The lowest [3,1]P° level of four electrons on a many-valley donor of charge 5, from its neighbours in Z

In an isotropic effective-mass model, four electrons with spin and valley labels are bound to a fixed charge Z = 5. In the continuum and in effective hartree, H = Σᵢ(pᵢ²/2 − 5/rᵢ) + Σᵢ<ⱼ 1/rᵢⱼ. The sector [3,1]P° has an orbital function of Young symmetry [3,1] (three electrons can share an orbital, but not four), L = 1 and odd parity, with multiplets at E₁ ≤ E₂ ≤ …. Separate calculations give lower bounds on E₁ for two other values of the attracting charge Z, and for each a trial state with kinetic energy at most T, ⟨Σ1/rᵢ⟩ at least A and repulsion at most B:
Z | E₁ ≥ | T | A | B
4 | −17.5193 | 17.4285 | 10.3858 | 6.6864
6 | −44.7218 | 44.7211 | 16.9033 | 11.9780
What do these prove about E₁ at Z = 5, with no new integrals?

Bounds are rounded outwards (lower ones down, upper ones up), with square roots rounded up and E₁/Z² down. Gaps come from the printed bounds.

E₁ is a minimum over states, so each row gives an upper bound T − 5A + B. Shrinking all lengths by s makes that s²T − s(5A − B), whose least value is −(5A − B)²/(4T).
From Z = 4: 5A − B = 45.2426, so E₁ ≤ −27.8141 as it stands, and E₁ ≤ −29.3612 at s ≈ 1.2979.
From Z = 6: 5A − B = 72.5385, so E₁ ≤ −27.8174 as it stands, and E₁ ≤ −29.4147 at s ≈ 0.8110.

Without repulsion the sector begins with 1s³2p at −40.625, so E₁ ≥ −(13/8)Z² ≥ −40.625. Gaps below are measured from −29.4147, relative to the 11.2103 between these two.

1. In lengths 1/Z, H/Z² has a unit attracting charge and a positive repulsion of strength 1/Z. So E₁/Z² can only rise as Z falls, and E₁ ≥ (5/6)² × (−44.7218) ≥ −31.0569, a gap of 15%.
2. A minimum of linear functions of Z is concave, and lies above its chords. As 5 = (1/2)·4 + (1/2)·6, E₁ ≥ (1/2)(−17.5193) + (1/2)(−44.7218) ≥ −31.1206, a gap of 15%. Even −(13/8)Z² alone would lose (13/8) × 1 × 1 = 1.63 to this chord, against the 1.71 lost here.
3. Likewise E₁/Z² is concave in 1/Z. As 1/5 = (2/5)/4 + (3/5)/6, E₁ ≥ 25[(2/5)(−1.0949563) + (3/5)(−1.2422723)] ≥ −29.5837, a gap of 1.5%.
4. By the dilation above, √(−E₁) is a maximum of the linear functions (ZA − B)/(2√T), so it's convex in Z. Then √(−E₁) ≤ (1/2) × 4.185607 + (1/2) × 6.687436, and E₁ ≥ −29.5558, a gap of 1.3%.
5. Its slope never exceeds the limit √(13/8), so Z = 4 alone gives √(−E₁) ≤ 4.185607 + 1 × 1.274755, and E₁ ≥ −29.8156, a gap of 3.6%.

Thus −29.5558 ≤ E₁ ≤ −29.4147, by step 4. Uncertified, an interpolation of separate variational energies at Z = 4, 6, 10 and 18 gives E₁ ≈ −29.4453, and step 4 with those energies as inputs gives −29.4964. So of the gap of 0.1411, about 0.0306 is in the borrowed trial state, 0.0511 in the chord and 0.0594 in the given lower bounds.